Order of two Bloch levels at k = (1, 0, 0) in a face-centred orthorhombic lattice with space group Fddd

A particle in the infinite continuum has H = −∇² + V, with

V = 1.5 C₁
C₁ = sin(x + y) sin z + cos(x − y) cos z

The coordinates are the phases bᵢ·r of the conventional cell's reciprocal basis, so ∇² = ∂x² + 1.5∂y² + 2∂z², with energies in units of ħ²b₁²/2m. Reciprocal vectors G = (h, j, l) have integer entries that are all even or all odd, and |G|² = h² + 1.5j² + 2l².

At Bloch vector k = (1, 0, 0), sector A is odd under (x, y, z) → (−x, −y, −z) and (−x, y + π/2, z + π/2). Sector B is even under (−x, −y, −z), and odd under (−x, y + π/2, z + π/2). Bound their lowest levels, E_A and E_B, and Δ = E_B − E_A.

Bounds and percentage ranges are rounded outwards (lower limits down, upper ones up). Percentages, and bounds on Δ for this V, come from the printed numbers.

Term by term V ≥ −(1.5×2) = −3, and subdividing the cell proves V ≥ v = −2.13.

Sector A has symmetrized waves of kinetic energy 1, 3.5, 7, …, of which seven are needed.

function | kinetic energy t | mean square
f₁ = sin x | 1 | 1/2
f₂ = sin(y + z) | 3.5 | 1/2
f₃ = cos x sin 2y | 7 | 1/4
f₄ = cos 2x sin(y + z) | 7.5 | 1/4
f₅ = sin 2x cos(y − z) | 7.5 | 1/4
f₆ = cos x sin 2z | 9 | 1/4
f₇ = sin x cos(2y + 2z) | 15 | 1/4

C₁f₁ = (1/2) f₂ − (1/2) f₄ + (1/2) f₅
Vf₁ = 0.75 f₂ − 0.75 f₄ + 0.75 f₅
C₁f₂ = (1/2) f₁ + (1/2) f₃ + (1/2) f₆ − (1/2) f₇
Vf₂ = 0.75 f₁ + 0.75 f₃ + 0.75 f₆ − 0.75 f₇

So f₁ has energy θ = 1, and squared couplings (after normalization) w₂ = 0.75² = 0.5625, w₄ = 0.75²/2 = 0.28125 and w₅ = 0.75²/2 = 0.28125. Orthogonal to f₁ and f₂, H ≥ t + v ≥ 7 − 2.13 = 4.87. So E = 0.671 is a lower bound if the Schur complement of H − E on f₁ and f₂ is nonnegative. Each other function lowers that by at most the product of its couplings over t + v − E, which leaves 1/2 × [[a, b], [b, c]], with
a = 0.329 − 0.5625/4.699 ≥ 0.2092
c = 2.829 − 0.28125/4.199 − 0.28125/6.199 − 0.28125/12.199 ≥ 2.6935
b = 0.75
As a > 0 and ac ≥ b², E_A ≥ 0.671. From above, f₁ + u f₂ has energy (1 + 1.5 u + 3.5 u²)/(1 + u²), and u = −0.28 gives E_A ≤ 0.793.

Sector B starts at t = 3.5, 7, 7.5, …, of which nine are needed.

function | t | mean square
g₁ = cos(y + z) | 3.5 | 1/2
g₂ = cos x cos 2y | 7 | 1/4
g₃ = cos 2x cos(y + z) | 7.5 | 1/4
g₄ = sin 2x sin(y − z) | 7.5 | 1/4
g₅ = cos x cos 2z | 9 | 1/4
g₆ = sin x sin(2y + 2z) | 15 | 1/4
g₇ = cos(3y − z) | 15.5 | 1/2
g₈ = sin 2x sin(3y + z) | 19.5 | 1/4
g₉ = cos 2x cos(3y − z) | 19.5 | 1/4

C₁g₁ = (1/2) g₂ + (1/2) g₅ + (1/2) g₆
Vg₁ = 0.75 g₂ + 0.75 g₅ + 0.75 g₆
C₁g₂ = (1/4) g₁ + (1/4) g₃ − (1/4) g₄ + (1/4) g₇ + (1/4) g₈ + (1/4) g₉
Vg₂ = 0.375 g₁ + 0.375 g₃ − 0.375 g₄ + 0.375 g₇ + 0.375 g₈ + 0.375 g₉

Here θ = 3.5, and w₂ = 0.75²/2 = 0.28125, w₅ = 0.75²/2 = 0.28125 and w₆ = 0.75²/2 = 0.28125. Keeping g₁ and g₂, with E = 3.311 below 7.5 − 2.13:
a = 0.189 − 0.28125/3.559 − 0.28125/9.559 ≥ 0.0805
c = 1.8445 − 0.140625/2.059 − 0.140625/10.059 − 0.140625/14.059 ≥ 1.7522
b = 0.375
As a > 0 and ac ≥ b², E_B ≥ 3.311. From above, g₁ + u g₂ has energy (3.5 + 0.75 u + 3.5 u²)/(1 + 0.5 u²), and u = −0.21 gives E_B ≤ 3.422.

So far 2.518 ≤ Δ ≤ 2.751, which already puts A lower. Now let P project on a sector's n functions of least kinetic energy, listed above or not. Ritz's upper bound ignores the rest. Schur's lower bound keeps the couplings to them, but lowers V to −2.13 among them. Aronszajn's lowers W = V + 2.13 ≥ 0 to WP(PWP)⁻¹PW, and also bounds the second level, which Temple's inequality needs.

sector | n | Ritz (upper) | Schur | Aronszajn | Temple | (upper − best lower)/splitting | time
A | 1 | 1.00 | 0.34 | 0.45 | −0.10 | 21% | 4 ms
A | 3 | 0.79 | 0.67 | 0.68 | 0.58 | 4.2% | 4 ms
A | 7 | 0.7097 | 0.7066 | 0.7067 | 0.6964 | 0.11% | 4 ms
A | 17 | 0.707164 | 0.707073 | 0.707074 | 0.706519 | 0.0034% | 4 ms
A | 40 | 0.70708203 | 0.70708201 | 0.70708201 | 0.70708175 | 7.6×10⁻⁷% | 7 ms
B | 1 | 3.50 | 3.22 | 3.25 | 2.97 | 9.5% | 4 ms
B | 4 | 3.42 | 3.31 | 3.31 | 3.24 | 4.2% | 4 ms
B | 9 | 3.34722 | 3.34620 | 3.34623 | 3.34259 | 0.038% | 4 ms
B | 20 | 3.346362 | 3.346329 | 3.346329 | 3.346096 | 0.0013% | 5 ms

Hence 2.63924697 ≤ Δ ≤ 2.63927999, and A is lower. Among all the levels at this k (uncertified), E_A is shared by bands 1 and 2 and E_B is shared by bands 3 and 4.

First-order perturbation theory gives Δ = 2.5. Second order gives 1 − 0.5625/2.5 − 0.5625/6.5 ≈ 0.68846 for A, which is provably too low, by about 0.71% of |Δ|. For B it gives 3.5 − 0.28125/3.5 − 0.28125/5.5 − 0.28125/11.5 ≈ 3.34405, which is provably too low, by 0.086% to 0.088% of |Δ|.

With λV in place of V, the two unrounded second-order sums predict Δ ≈ 2.5 + 0.1556 λ².

λ | predicted | certified Δ
−1 | 2.66 | [2.63, 2.64]
0.25 | 2.51 | [2.50, 2.51]
0.5 | 2.54 | [2.53, 2.54]
1 | 2.66 | [2.63, 2.64]
2 | 3.12 | [2.93, 2.94]
4 | 4.99 | [3.57, 3.58]